A sum of squares for a Heisenberg magnet on a graph of eight sites and nine bonds

Site i has spin sᵢ and spin vector Sᵢ (ħ = 1). Enclose the lowest eigenvalue E₀ of
  (a) H = 2S₁·S₂ + 3S₂·S₃ + 2S₂·S₄ + 3S₃·S₅ − S₄·S₅ + 2S₄·S₆ + 3S₅·S₇ + 3S₆·S₇ + 2S₆·S₈, with all spins 1/2
  (b) H = S₁·S₂ + 2S₂·S₃ + 2S₂·S₄ + S₃·S₅ + S₄·S₅ + 2S₄·S₆ + S₅·S₇ + 2S₆·S₇ + S₆·S₈, with all spins 1/2

Bounds are rounded outwards (lower ones down, upper ones up). Percentages come from the rounded numbers as printed.

(a) The aim is to write the energy as a constant plus squares A†A, whose means cannot be negative. Write [i j] for 4Sᵢ·Sⱼ. For spins ½, [i j]² = 3 − 2[i j] and [i j][j k] + [j k][i j] = 2[i k]. H is unchanged by the site permutation (1 8)(2 6)(3 7). Average the ground state over the group that this generates, and write ≃ between operators that then have equal means. Let K = 4H ≃ 4[1 2] + 6[2 3] + 4[2 4] + 6[3 5] − [4 5], and take
  A₁ = 5 − 2[1 4] − 3[3 4] − 4[4 5] − 3[4 7]
    A₁² = 139 − 28[1 4] − 48[3 4] − 72[4 5] − 48[4 7] + 12[1 3] + 16[1 5] + 12[1 7] + 24[3 5] + 18[3 7] + 24[5 7] ≃ 139 − 28[1 4] − 96[3 4] − 72[4 5] + 12[1 3] + 16[1 5] + 12[1 7] + 48[3 5] + 18[3 7]
  A₂ = 4 + [5 7] + [6 7] − [7 8]
    A₂² = 25 + 6[5 7] + 6[6 7] − 10[7 8] + 2[5 6] − 2[5 8] − 2[6 8] ≃ 25 + 6[3 5] + 6[2 3] − 10[1 3] + 2[2 5] − 2[1 5] − 2[1 2]
  A₃ = 11 + 2[4 6] + 3[6 7] + 2[6 8]
    A₃² = 172 + 36[4 6] + 48[6 7] + 36[6 8] + 12[4 7] + 8[4 8] + 12[7 8] ≃ 172 + 36[2 4] + 48[2 3] + 36[1 2] + 12[3 4] + 8[1 4] + 12[1 3]
  A₄ = 4 + [3 5] + [5 7]
    A₄² = 22 + 6[3 5] + 6[5 7] + 2[3 7] ≃ 22 + 12[3 5] + 2[3 7]
Let W = A₁² + 8A₂² + 8A₃² + 28A₄², and compare it with the energy term by term:
operator | coefficient in W | in 72K
[1 2] | 8·(−2) + 8·36 = 272 | 288
[2 3] | 8·6 + 8·48 = 432 | 432
[2 4] | 8·36 = 288 | 288
[3 5] | 48 + 8·6 + 28·12 = 432 | 432
[4 5] | −72 | −72
[1 4] | −28 + 8·8 = 36 | 0
[3 4] | −96 + 8·12 = 0 | 0
[1 3] | 12 + 8·(−10) + 8·12 = 28 | 0
[1 5] | 16 + 8·(−2) = 0 | 0
[1 7] | 12 | 0
[3 7] | 18 + 28·2 = 74 | 0
[2 5] | 8·2 = 16 | 0
1 | 139 + 8·25 + 8·172 + 28·22 = 2331 | 0
So 72K ≃ W − 2331 + 16[1 2] − 36[1 4] − 28[1 3] − 12[1 7] − 74[3 7] − 16[2 5]. As ⟨W⟩ ≥ 0 and each bracket is −3 or 1, 4E₀ ≥ (−2331 − 48 − 36 − 28 − 12 − 74 − 16)/72 = −2545/72 ≥ −35.3473.

For an upper bound, take 4a + 4b − c + d, where a = (1,8)(2,3)(4,6)(5,7), b = (1,8)(2,4)(3,5)(6,7), c = (1,3)(2,6)(4,8)(5,7), d = (1,4)(2,6)(3,5)(7,8) are products of singlets (↑↓ − ↓↑)/√2. Between two of them, Sᵢ·Sⱼ is −3/4 or 3/4 times the overlap if their bonds link i to j in an odd or even number of steps, and otherwise 0. So
  ⟨a|H|a⟩ = (3/4)(−3 − 2 − 3) = −6
  ⟨a|b⟩ = 1/4, ⟨a|H|b⟩ = (3/16)(−3 − 2 − 3 + 1 − 2 − 3 − 3) = −45/16
  ⟨a|c⟩ = 1/4, ⟨a|H|c⟩ = (3/16)(2 − 3 + 2 − 2 − 3 + 2) = −3/8
  ⟨a|d⟩ = 1/8, ⟨a|H|d⟩ = (3/32)(−2 − 3 + 2 − 3 − 1 − 2 − 3 + 3 − 2) = −33/32
  ⟨b|H|b⟩ = (3/4)(−2 − 3 − 3) = −6
  ⟨b|c⟩ = −1/8, ⟨b|H|c⟩ = (−3/32)(−2 + 3 − 2 − 3 − 1 + 2 − 3 − 3 − 2) = 33/32
  ⟨b|d⟩ = −1/4, ⟨b|H|d⟩ = (−3/16)(2 − 2 − 3 + 2 − 3 + 2) = 3/8
  ⟨c|H|c⟩ = (3/4)(−3) = −9/4
  ⟨c|d⟩ = −1/4, ⟨c|H|d⟩ = (−3/16)(−3 + 1 − 3) = 15/16
  ⟨d|H|d⟩ = (3/4)(−3) = −9/4
and ⟨H⟩ = [16·(−6) + 32·(−45/16) − 8·(−3/8) + 8·(−33/32) + 16·(−6) − 8·(33/32) + 8·(3/8) − 9/4 − 2·(15/16) − 9/4]/[16 + 32·(1/4) − 8·(1/4) + 8·(1/8) + 16 − 8·(−1/8) + 8·(−1/4) + 1 − 2·(−1/4) + 1] = −797/108 ≤ −7.3796.

Hence −8.8369 ≤ E₀ ≤ −7.3796, a gap of 20% of the trial energy's depth below the spectrum's mean (at 0). Numerically (uncertified) E₀ ≈ −8.1658, so the upper bound has 54% of the slack.

(b) Average as before. Let K = 4H ≃ 2[1 2] + 4[2 3] + 4[2 4] + 2[3 5] + [4 5], and take
  A₁ = 5 + [3 5] + [4 5] + [5 7]
    A₁² = 34 + 8[3 5] + 8[4 5] + 8[5 7] + 2[3 4] + 2[3 7] + 2[4 7] ≃ 34 + 16[3 5] + 8[4 5] + 4[3 4] + 2[3 7]
  A₂ = 21 + 2[1 2] + 5[2 3] + 5[2 4]
    A₂² = 603 + 76[1 2] + 160[2 3] + 160[2 4] + 20[1 3] + 20[1 4] + 50[3 4]
Let W = 5A₁² + A₂²:
operator | in W | in 40K
[1 2] | 76 | 80
[2 3] | 160 | 160
[2 4] | 160 | 160
[3 5] | 5·16 = 80 | 80
[4 5] | 5·8 = 40 | 40
[3 4] | 5·4 + 50 = 70 | 0
[3 7] | 5·2 = 10 | 0
[1 3] | 20 | 0
[1 4] | 20 | 0
1 | 5·34 + 603 = 773 | 0
So 40K ≃ W − 773 + 4[1 2] − 70[3 4] − 10[3 7] − 20[1 3] − 20[1 4]. Thus 4E₀ ≥ (−773 − 12 − 70 − 10 − 20 − 20)/40 = −181/8 = −22.625.

For an upper bound, take 3a + 3b + 3c + d, where a = (1,8)(2,3)(4,5)(6,7), b = (1,8)(2,3)(4,6)(5,7), c = (1,8)(2,4)(3,5)(6,7), d = (1,3)(2,6)(4,5)(7,8). So
  ⟨a|H|a⟩ = (3/4)(−2 − 1 − 2) = −15/4
  ⟨a|b⟩ = 1/2, ⟨a|H|b⟩ = (3/8)(−2 − 1 − 2 − 1 − 2) = −3
  ⟨a|c⟩ = 1/2, ⟨a|H|c⟩ = (3/8)(−2 − 2 − 1 − 1 − 2) = −3
  ⟨a|d⟩ = −1/4, ⟨a|H|d⟩ = (−3/16)(1 − 2 − 1 − 2 + 1) = 9/16
  ⟨b|H|b⟩ = (3/4)(−2 − 2 − 1) = −15/4
  ⟨b|c⟩ = 1/4, ⟨b|H|c⟩ = (3/16)(−2 − 2 − 1 − 1 − 2 − 1 − 2) = −33/16
  ⟨b|d⟩ = −1/8, ⟨b|H|d⟩ = (−3/32)(1 − 2 + 2 + 1 − 1 − 2 − 1 − 2 + 1) = 9/32
  ⟨c|H|c⟩ = (3/4)(−2 − 1 − 2) = −15/4
  ⟨c|d⟩ = −1/8, ⟨c|H|d⟩ = (−3/32)(1 − 2 − 2 − 1 − 1 + 2 + 1 − 2 + 1) = 9/32
  ⟨d|H|d⟩ = (3/4)(−1) = −3/4
and ⟨H⟩ = [9·(−15/4) + 18·(−3) + 18·(−3) + 6·(9/16) + 9·(−15/4) + 18·(−33/16) + 6·(9/32) + 9·(−15/4) + 6·(9/32) − 3/4]/[9 + 18·(1/2) + 18·(1/2) + 6·(−1/4) + 9 + 18·(1/4) + 6·(−1/8) + 9 + 6·(−1/8) + 1] = −1923/380 ≤ −5.0605.

Hence −5.6563 ≤ E₀ ≤ −5.0605, a gap of 12% of the trial energy's depth below the spectrum's mean (at 0). Numerically E₀ ≈ −5.2997, so the lower bound has 60% of the slack.